Bounds on the spin states of two spin-1/2 ions joined by two ligands at 90°

The cluster has six orbitals and 10 electrons, with model parameters in eV:
- ions A and B: orbital d₁ at ε = −4; U = 8
- ligands L and M: orbitals x and y at ε = −6; U = 4, J = 1.2
Each atom has Σ εᵢnᵢ + U Σ nᵢ↑nᵢ↓, plus Kanamori's (U − 5J/2)nᵢnⱼ − 2J Sᵢ·Sⱼ + J(c†ᵢ↑c†ᵢ↓cⱼ↓cⱼ↑ + h.c.) for each pair of its orbitals. The hopping −t Σσ (c†ᵢσ cⱼσ + h.c.) has t = 0.71 for A(d₁)–L(x), A(d₁)–L(y), B(d₁)–L(y), A(d₁)–M(x), A(d₁)–M(y) and B(d₁)–M(y); t = −0.71 for B(d₁)–L(x) and B(d₁)–M(x); t = −0.1 for A(d₁)–B(d₁).

E(S) is this finite model's lowest energy with total spin S, measured from −32 eV, the rounded minimum without hopping. Which spin is lowest, and how much of the Hilbert space does a proof need?

Bounds are rounded outwards (lower ones down, upper ones up, after a tiny safety margin that can shift even round values). Differences and percentages come from the printed numbers.

Write n(s) for an atom with n electrons and spin s. The atomic multiplets used below are
- A and B: 0(0) at 0; 1(1/2) at −4; 2(0) at 0
- L and M: 2(1) at −11.6; 2(0) at −9.2 and −6.8; 3(1/2) at −12; 4(0) at −12

Sort the states of spin S into classes by the multiplet on each atom, merging classes that differ by a symmetry of the bond pattern. If a state's parts have lengths xₖ, then ⟨H⟩ ≥ Σ fₖxₖ² − 2Σ τₖₗxₖxₗ, where fₖ is class k's atomic energy and τₖₗ, for l < k, is the norm of the hopping between two classes. So this comparison matrix's lowest eigenvalue bounds E(S) from below. The matrix has six classes for S = 0 and four classes for S = 1. Hopping within a class lowers f by the amount shown.

class | A L M B | f | τ to earlier rows, S = 0 | τ to earlier rows, S = 1 | x² at the bound, S = 1 | true weight
1 | 1(1/2) 4(0) 4(0) 1(1/2) | 0 | – | – | 0.819 | 0.825
2 | 2(0) 4(0) 3(1/2) 1(1/2) | 4 | 2.01 to 1, 0.100 within | 2.01 to 1, 0.100 within | 0.172 | 0.167
3 | 2(0) 3(1/2) 3(1/2) 2(0) | 8 | 1.42 to 2 | 1.42 to 2 | 0.005 | 0.004
4 | 2(0) 4(0) 4(0) 0(0) | 8 | 0.200 to 1, 2.01 to 2 | no such state | – | –
5 | 2(0) 4(0) 2(1) 2(0) | 8.4 | no such state | 1.42 to 2 | 0.004 | 0.004
6 | 2(0) 4(0) 2(0) 2(0) | 10.8 | 1.42 to 2 | no such state | – | –
7 | 2(0) 4(0) 2(0) 2(0) | 13.2 | 1.42 to 2 | no such state | – | –

With their entries unrounded, the matrices' lowest eigenvalues are at least −1.0621 and −0.9211. Next, keep all states below a cut in f. Alone they give an upper bound. Keeping their coupling to the rest, whose own block is replaced by floors from its comparison matrix, gives a lower bound. For S = 1 the cuts keep 1, 9 and 15 of 15 states. The last row is a verified diagonalization, and the others took 0.07 s in all.

method | E(0) | E(1)
classes by charge alone | ≥ −1.0337 | ≥ −0.9211
classes by multiplet | ≥ −1.0621 | ≥ −0.9211
cut at 1 eV | [−1.063, 0.001] | [−0.922, 0.001]
cut at 6 eV | [−0.9021, −0.8345] | [−0.9044, −0.8345]
cut at 10 eV | [−0.9021, −0.8742] | [−0.9044, −0.9043]
all states | [−0.90202, −0.90201] | [−0.90439, −0.90438]

For S = 1 the multiplet bound misses the last row's upper end by 0.01672 eV, or 1.8% of |E(1)|, which measures the gain from hopping. Making the true state's couplings between classes all negative changes nothing, so the slack comes from its parts not attaining the norms and floors. Finer classes needn't help: for S = 0, splitting the charge classes by multiplet lowers the bound. The ground state is a triplet, and the singlet is 2.36 to 2.38 meV higher. Given its upper bound, the rows down to the cut at 6 eV already exclude the other spin shown. Comparing the bounds by multiplet with each other would wrongly favour S = 0.

With every hopping scaled, the bound by multiplet and a numerical eigenvector give these brackets.

factor | E(0) | E(1) | width/|E(1)|
0.25 | [−0.0646, −0.0627] | [−0.06290, −0.06251] | 0.62%
0.5 | [−0.263, −0.244] | [−0.2473, −0.2444] | 1.2%
1.5 | [−2.302, −1.828] | [−1.880, −1.839] | 2.2%
2 | [−3.813, −2.919] | [−3.007, −2.940] | 2.3%